The mean radius and mean inverse square radius of the relative motion of two trapped electrons, for l = 2

One particle moves in the 3D continuum with H = −½∇² + V, where V = 2/r + r²/2. Its lowest state with angular momentum l = 2 is ψ, with energy E₀. Enclose the mean radius ⟨r⟩ and the mean inverse square radius ⟨1/r²⟩, using trial functions that are r² exp(−κr) times a polynomial of n terms. Bounds are rounded outwards. Widths are taken from the printed bounds; other table entries, intermediate steps and diagnostics use unrounded values.

The bound τ is rounded up, except where it multiplies another number. The table's energies E and the margin after “within” are rounded up too.

Dropping the repulsion leaves an oscillator, so the second l = 2 level is at least β = 11/2.

Take the radial trial function φ = (1 − 5r)g, with g = r² exp(−7r/3). Averages over the density g²r² are [rᵏ] = (k + 6)!/(720×(14/3)ᵏ). Hφ = hg, with h = 24/r − 1069/18 + 245r/18 + r²/2 − 5r³/2. The squared norm is 1 − 15 + 450/7 = 352/7, while [(1 − 5r)h] = 56/3 − 3229/18 + 2795/6 − 1216/7 − 1215/49 + 91125/686 = 1478279/6174 ≈ 239.436 and [h²] ≈ 1166.87. So E ≈ 4.7615, which before rounding leaves the variance σ² ≈ 0.53283. By Temple and Eckart, φ's angle to ψ has tan θ ≤ τ = σ/(β − E) = 0.72995/0.73848 ≈ 0.989.

A small angle alone does not bound an unbounded A. But expanding ⟨ψ|A|φ⟩ about either state shows that their means differ by at most τ(Δ + Δ_ψ), where Δ and Δ_ψ are the standard deviations of A in φ and ψ. For A = r, φ has ⟨A⟩ = 9777/4928 ≈ 1.984 and ⟨A²⟩ = 74997/17248, so Δ = 0.6419. The gap limits ψ's spread: Aψ's excited part has the energy ½⟨A′²⟩, so Δ_ψ² ≤ ⟨A′²⟩/(2(β − E)) ≤ 0.8229². So ⟨A⟩ ≤ 1.984 + 0.9884×(0.6419 + 0.8229) ≈ 3.432. From below, A ≥ 0 is enough (Weinhold): ⟨A⟩ ≥ ⟨ψ|A|φ⟩²/1.984 ≥ (1.984 − 0.9884×0.6419)²/(1.984(1 + τ²)) ≈ 0.4642.

For A = 1/r², Hardy's inequality for l = 2 gives A ≤ 8T/25. As V ≥ 0, the kinetic energy obeys T ≤ H. The error δ = φ − ψ cos θ has ‖δ‖² ≤ τ²/(1 + τ²) = 0.4942 and, by Temple, ⟨δ|H − E₀|δ⟩ = E − E₀ ≤ σ²/(β − E) = 0.722. So ⟨δ|T|δ⟩ ≤ (0.722 + 0.494×4.762) ≈ 3.08. In φ, ⟨A⟩ = 16961/47520 ≈ 0.3569, and since √⟨A⟩ is a norm, cos θ √⟨A⟩ in ψ is within 0.992 of 0.5974. That gives [0.00, 5.00].

Each row takes the round κ with the least τ, in a range set by a numerical estimate of ⟨r⟩, with round coefficients up to n = 2 and Ritz vectors beyond, all evaluated in exact rationals. The times leave out the search:
n | κ | ms | E | σ | τ | ⟨r⟩ in φ | in ψ | ⟨1/r²⟩ in φ | in ψ
1 | 7/4 | 0.5 | 4.98364 | 1.38 | 2.69 | 2.000 | [0.00, 6.67] | 0.4083 | [0.0, 41.4]
2 | 7/3 | 0.6 | 4.76152 | 0.730 | 0.989 | 1.984 | [0.46, 3.44] | 0.3569 | [0.00, 5.00]
3 | 3 | 1 | 4.67889 | 0.513 | 0.625 | 1.976 | [0.96, 2.82] | 0.3324 | [0.00, 2.35]
4 | 7/2 | 2 | 4.66034 | 0.289 | 0.345 | 1.973 | [1.45, 2.43] | 0.3288 | [0.01, 1.14]
6 | 10/3 | 3 | 4.64909 | 0.113 | 0.134 | 1.963 | [1.79, 2.14] | 0.3279 | [0.157, 0.570]
8 | 13/3 | 4 | 4.64784 | 0.0346 | 0.0407 | 1.962 | [1.918, 2.014] | 0.3278 | [0.269, 0.393]
12 | 5 | 12 | 4.64778 | 0.00244 | 0.00287 | 1.9616 | [1.9587, 1.9653] | 0.3277 | [0.3234, 0.3322]

The last intervals are 0.34% and 2.7% of their middles wide. Finite differences (uncertified) give ⟨r⟩ = 1.962 and ⟨1/r²⟩ = 0.3277, and the rest of the spectrum from 6.58, so β keeps 44% of the gap. The worked φ's true tan θ is 0.17, against 0.99. For ⟨r⟩, the true Δ_ψ is 0.501, against the last row's bound of 0.766.